Bounds on the magnetization of the Hubbard model on the trimerized chain at n = 1

Spin-½ electrons move on an infinite one-dimensional lattice with sites A, B and C in each cell. Each cell's bonds, with the far end's cell offset in brackets, are of two types:
  α (in trimers): A–B, B–C, with t = 1
  β (between trimers): C–A(1), with t = 0.3
Each site has two bonds.

  H = −Σ_bonds t T_ij + Σ_sites (U/2) q_i²,

with T_ij = Σ_σ (c†_iσ c_jσ + h.c.) and q_i = n_i − 1. Here U = 4. There is n = 1 electron per site. Let m be twice the total Sᶻ per site, and e(m) the lowest energy per site at that m. How large can m be in a ground state, with and without a field term −b m?

Bounds are rounded outwards (lower ones down, upper ones up), the lines' intercepts down and trial values Φ up. Percentages come from the printed numbers, and the percentage of saturation is rounded up.

Lower bounds come from Anderson's argument. In a symmetry-averaged state equivalent terms have equal means, so one cell of H − 2bSᶻ has the same mean as any cluster operator h with the same total coefficient for each type of term. That mean is at least the lowest level of h over all particle numbers. The equivalent sites are A ~ C. The coefficients are optimized on the sites B0 C0 A1 B1, and then on B0 C0 A1 B1 C1 A2 B2, there with T_ij and S_i·S_j allowed on further pairs (S_i the spin at i), in 3 s a point. Sites are named by position, so B1 is site B of cell 1. Upper bounds are from matrix-product states of bond dimension up to 56. The gap between the two is given relative to the energy 0.4259 that the lowest trial state gains over uncorrelated sites, filled at random so as to minimize just the on-site terms. These have energy 0.

At m = 1/9, with sites numbered from 1 as listed, the coefficients on four sites, at b = 0.47, round to
  h = −2(T_12 + T_34)/2 − 0.3 T_23 + 4(q_2² + q_3²)/2 + 2(q_1² + q_4²)/2 − 1.88(Sᶻ_2 + Sᶻ_3)/2 − 0.94(Sᶻ_1 + Sᶻ_4)/2.
With 0, 1, 2, … electrons the lowest levels are about 6.00, 2.74, −0.07, −1.17, −2.107, −1.17, −0.07, 2.74, 6.00. The proved minimum gives e ≥ [−2.1072 + 0.47 × 1/3]/3 ≥ −0.6502.

At m = 7/9, the coefficients on four sites, at b = 0.75, round to
  h = −2(T_12 + T_34)/2 − 0.3 T_23 + 4(q_2² + q_3²)/2 + 2(q_1² + q_4²)/2 − 3(Sᶻ_2 + Sᶻ_3)/2 − 1.5(Sᶻ_1 + Sᶻ_4)/2.
The levels are about 6.00, 2.48, −0.56, −1.47, −2.251, −1.47, −0.56, 2.48, 6.00. The proved minimum gives e ≥ [−2.2507 + 0.75 × 7/3]/3 = −0.1669.

The table's other lower bounds, including all those on 7 sites, come from separate certificates that are not shown. Unless stated otherwise, what follows uses the better lower bound in each row. Full polarization is m = 1. Each certificate holds at every m, as a line of slope b below e(m).
m | lower bound, 4 sites | lower bound, 7 sites | upper bound | gap | the better bound's line
0 | −0.6752 | −0.4307 | −0.4259 | 1.1% | −0.4307
1/9 | −0.6502 | −0.4292 | −0.4245 | 1.1% | −0.4322 + 0.027m
1/3 | −0.4951 | −0.4173 | −0.4167 | 0.14% | −0.5667 + 0.448m
5/9 | −0.3333 | −0.2807 | −0.2795 | 0.28% | −0.6274 + 0.624m
2/3 | −0.2503 | −0.2112 | −0.2103 | 0.21% | −0.6292 + 0.627m
7/9 | −0.1669 | −0.1412 | −0.1405 | 0.16% | −0.6351 + 0.635m
The fully polarized state is a single product state, with e(1) = 0 exactly.

Without a field, no line may lie above a trial energy at the ground state's m. Here the state with m = 0 reaches −0.4259, so m ≤ (−0.4259 + 0.4322)/0.027 ≤ 0.24. That is 24% of saturation at most. The lattice is bipartite with equal sublattices and half filled, so by Lieb's theorem finite periodic samples of even length have singlet ground states. By convexity and spin reversal e(0) is the minimum, so full polarization costs at least 0.0000 + 0.4259 = 0.4259 and at most 0.0000 + 0.4307 = 0.4307 per site. To beat the state with m = 7/9, saturation needs b ≥ (0.0000 + 0.1405)/(2/9) ≥ 0.632.

In a field, m minimizes e − bm. A line a + sm and a trial value Φ of e − bm then require a + (s − b)m ≤ Φ.
  At b = 0.1 the state with m = 1/3 reaches −0.4500, so m ≥ (−0.4500 + 0.4322)/(0.027 − 0.1) ≥ 0.24 and m ≤ (−0.4500 + 0.5667)/(0.448 − 0.1) ≤ 0.34.
  At b = 0.3 the state with m = 1/3 reaches −0.5167, so m ≥ (−0.5167 + 0.4322)/(0.027 − 0.3) ≥ 0.30 and m ≤ (−0.5167 + 0.5667)/(0.448 − 0.3) ≤ 0.34.
  At b = 0.4 the state with m = 1/3 reaches −0.5500, so m ≥ (−0.5500 + 0.4322)/(0.027 − 0.4) ≥ 0.31 and m ≤ (−0.5500 + 0.6274)/(0.624 − 0.4) ≤ 0.35.
  At b = 0.5 the state with m = 1/3 reaches −0.5833, so m ≥ (−0.5833 + 0.4322)/(0.027 − 0.5) ≥ 0.31 and m ≤ (−0.5833 + 0.6274)/(0.624 − 0.5) ≤ 0.36.

Convexity also brackets the field that holds a given m between chords (lower limits under 0.01 are left out):
  m = 1/9: b ≤ (−0.4167 + 0.4292)/(2/9) ≤ 0.06
  m = 1/3: b ≥ (−0.4173 + 0.4245)/(2/9) ≥ 0.03 and b ≤ (−0.2795 + 0.4173)/(2/9) ≤ 0.63
  m = 5/9: b ≥ (−0.2807 + 0.4167)/(2/9) ≥ 0.61 and b ≤ (−0.1405 + 0.2807)/(2/9) ≤ 0.64
  m = 2/3: b ≥ (−0.2112 + 0.4167)/(1/3) ≥ 0.61 and b ≤ (0.0000 + 0.2112)/(1/3) ≤ 0.64
  m = 7/9: b ≥ (−0.1412 + 0.2795)/(2/9) ≥ 0.62 and b ≤ (0.0000 + 0.1412)/(2/9) ≤ 0.64